Weighted clusters for the mixed-spin (1, 1/2) Heisenberg model on a 1/3-depleted square lattice, J = (0.5, 1, 1)

Spins 1 (A sites) and 1/2 (B and C sites) sit on an infinite square lattice with 1/3 of its sites removed. Its 2D cell has four sites (A, B, C1, C2), and B(−1,0) is B shifted by (−1,0) cells. Each cell's five bonds form three symmetry classes:
class 1, J₁ = 0.5: A–B, A–B(−1,0) (making chains)
class 2, J₂ = 1: A–C1, A–C2 (making three-site paths)
class 3, J₃ = 1: C1–C2(0,1) (making dimers)
H = Σ J Sᵢ·Sⱼ counts each bond once, with ħ = 1. Bound the ground-state energy per site, e.

Bounds are rounded outwards (lower ones down, upper ones up). Gaps and percentages come from the printed numbers.

Let c₁, c₂, c₃ be the means of ⟨S·S⟩ over each class. Then e = 0.25 c₁ + 0.5 c₂ + 0.25 c₃. Adding angular momenta shows c₂ + c₃ ≥ −5/4 on a two-arm star (C1, C2(0,1), A) and 2c₁ + 2c₂ ≥ −3 on a four-arm star (A, B, C1, C2, B(−1,0)). Multiplying by 0.25 and 0.125 and summing gives e ≥ −0.6875.

Any state bounds e from above. These repeat a unit along the given cell vectors, perhaps with commuting or disjoint gates on top, so that interval arithmetic can evaluate them on the infinite lattice.
optimized unit | repeated by | e ≤
eight unentangled spins | (1,0) (0,2) | −0.4375 + 10⁻⁶
eight spins with 10 commuting gates exp(−iθSᶻSᶻ), one a bond, in local axes | (1,0) (0,2) | −0.5855
one 13-site and one 11-site cluster | (3,0) (1,2) | −0.5962
one 13-site and one 11-site cluster joined by three 4-site, two 3-site and one 2-site gate | (3,0) (1,2) | −0.6191

For Anderson's cluster bound, spread one cell's total couplings, 1 for c₁, 2 for c₂ and 1 for c₃, over the matching terms in a cluster, to make an operator W. Averaged over its symmetry copies, ⟨W⟩ = 4e in the ground state, so e ≥ λ/4 for its lowest eigenvalue λ. The weights can be tuned, and other terms added with weights that cancel over equivalent places, since neither changes that average. These are six of 41 clusters tried with tuned weights, each the best trade-off of bound and simplicity in its size range, except V, picked as a weaker contrast:
I, A with its four neighbours and two further sites: A, B, B(−1,0), C1, C2, C1(0,−1), C2(0,1)
II, C1 with its two neighbours and five further sites: C1, A, C2(0,1), A(0,1), C2, C1(0,−1), B, B(−1,0)
III, A with its four neighbours and four further sites: A, B, B(−1,0), C1, C2, C1(0,−1), C2(0,1), A(0,1), A(0,−1)
IV, a class-1 bond with its four neighbours and four further sites: A, B, A(1,0), B(−1,0), C1, C2, C1(0,−1), C2(0,1), A(0,1), A(0,−1)
V, a class-3 bond with its two neighbours and eight further sites: C1, C2(0,1), A, A(0,1), C2, C1(0,1), C1(0,−1), C2(0,2), B, B(−1,0), B(0,1), B(−1,1)
VI, A with its four neighbours and eight further sites: A, B, B(−1,0), C1, C2, A(1,0), A(−1,0), C1(0,−1), C2(0,1), A(0,1), A(0,−1), C1(0,1), C2(0,−1)

The table has certified lower bounds on e, with the number of free weights in brackets. The gap is from a row's best bound to the best trial state's energy, relative to that energy's magnitude, 0.6191.
cluster | sites | bonds by class | equal weights | tuned weights | added pair terms | added four-site terms | gap | seconds
I | 7 | 2+2+2 | −0.6737 | none free | none free | none free | 8.8% | <0.1
II | 8 | 2+3+2 | −0.6795 | −0.6540 (3) | −0.6505 (8) | −0.6505 (36) | 5.1% | 0.2
III | 9 | 2+4+2 | −0.6688 | −0.6485 (1) | −0.6485 (2) | none free | 4.7% | 0.2
IV | 10 | 3+4+2 | −0.6747 | −0.6470 (3) | −0.6466 (7) | −0.6466 (70) | 4.4% | 1
V | 12 | 4+4+3 | −0.6633 | −0.6506 (2) | −0.6472 (6) | −0.6471 (34) | 4.5% | 1
VI | 13 | 4+6+2 | −0.6940 | −0.6437 (3) | −0.6434 (7) | not run | 3.9% | 12
On VI, tuned weights close 67% of the gap from −0.6940 and added pair terms 0.40%.

Number the sites of IV from 1 to 10. Each row's terms share its weight evenly.
for | terms | equal weight | mean in a ground state of that W | tuned weight
c₁ | 1–2 | 1/3 | −0.483 | 0.5
c₁ | 1–4 | 1/3 | −0.754 | 0.4
c₁ | 2–3 | 1/3 | −0.914 | 0.1
c₂ | 1–5, 1–6 | 1 | −0.792 | 1.6
c₂ | 7–10, 8–9 | 1 | −0.928 | 0.4
c₃ | 5–8, 6–7 | 1 | −0.261 | 1
Equal weights let c₁ be −0.914 on 2–3 but −0.483 on the equivalent 1–2. Tuning gives these two terms the weights 0.10 and 0.50, and both means become −0.678 in a mixture of the tuned W's lowest states. For total Sᶻ = 0, 1, 2, 3, 4, W's lowest levels are −2.5890, −2.5890, −2.5609, −2.4944, −2.1064, and no other sector goes below the least of them. With these rounded weights, interval Cholesky factorization proves W ≥ −2.5890, so e ≥ −0.6473. The table's −0.6470 comes from a separate certificate, with the weights tuned to seven decimals.

That optimum still tells apart operators that the lattice makes equivalent. Added terms equalize the set below, the best of up to four tried, using one of the four further free weights.
added terms | mean beforehand | weight
S·S on 2–9, 2–10 | 0.392 | −0.11
S·S on 4–9, 4–10 | 0.408 | 0.11
The six earlier weights are now 0.53, 0.38, 0.09, 1.64, 0.36, 1. With this rounding, W ≥ −2.5868, so e ≥ −0.6467, a gain of 0.0006. The table's −0.6466 comes from a separate certificate, with all seven free weights tuned to seven decimals.

The best lower bound is the table's entry for VI with added pair terms, whose certificate isn't printed. So −0.6434 ≤ e ≤ −0.6191, which is 0.1816 to 0.2059 below the unentangled state's −0.4375. Quantum Monte Carlo on 864 sites at temperature 1/20 gives an uncertified −0.6240 ± 0.0001, 80% of the way from the lower bound to the upper.
uncertified mean | optimum of cluster VI | best trial state | difference × coefficient in e
c₁ | −0.6426 | −0.5726 | 0.0175
c₂ | −0.7925 | −0.7974 | −0.0025
c₃ | −0.3457 | −0.3094 | 0.0091
The last column adds up to 0.0241, which differs from cluster VI's gap of 0.0243 owing to rounding.

Retuning cluster IV, without added terms, at other values of J₁ gives these bounds, beside its uncertified means:
J₁ | e ≥ | c₁ | c₂ | c₃
−0.1 | −0.5347 | 0.27 | −0.92 | −0.24
0.1 | −0.5339 | −0.32 | −0.92 | −0.23
0.3 | −0.5823 | −0.60 | −0.83 | −0.31
0.7 | −0.7163 | −0.70 | −0.75 | −0.37
0.9 | −0.7874 | −0.72 | −0.74 | −0.38
1.3 | −0.9321 | −0.73 | −0.72 | −0.39
Used as a trial state at another J₁, the original ground state has energy e + (0.5 c₁)(J₁ − 0.5), which can't be below that row's bound. Since e ≤ −0.6191, J₁ = 1.3 gives c₁ ≥ (−0.9321 + 0.6191)/0.4 ≥ −0.783 and J₁ = 0.1 gives c₁ ≤ (−0.5339 + 0.6191)/(−0.2) ≤ −0.426.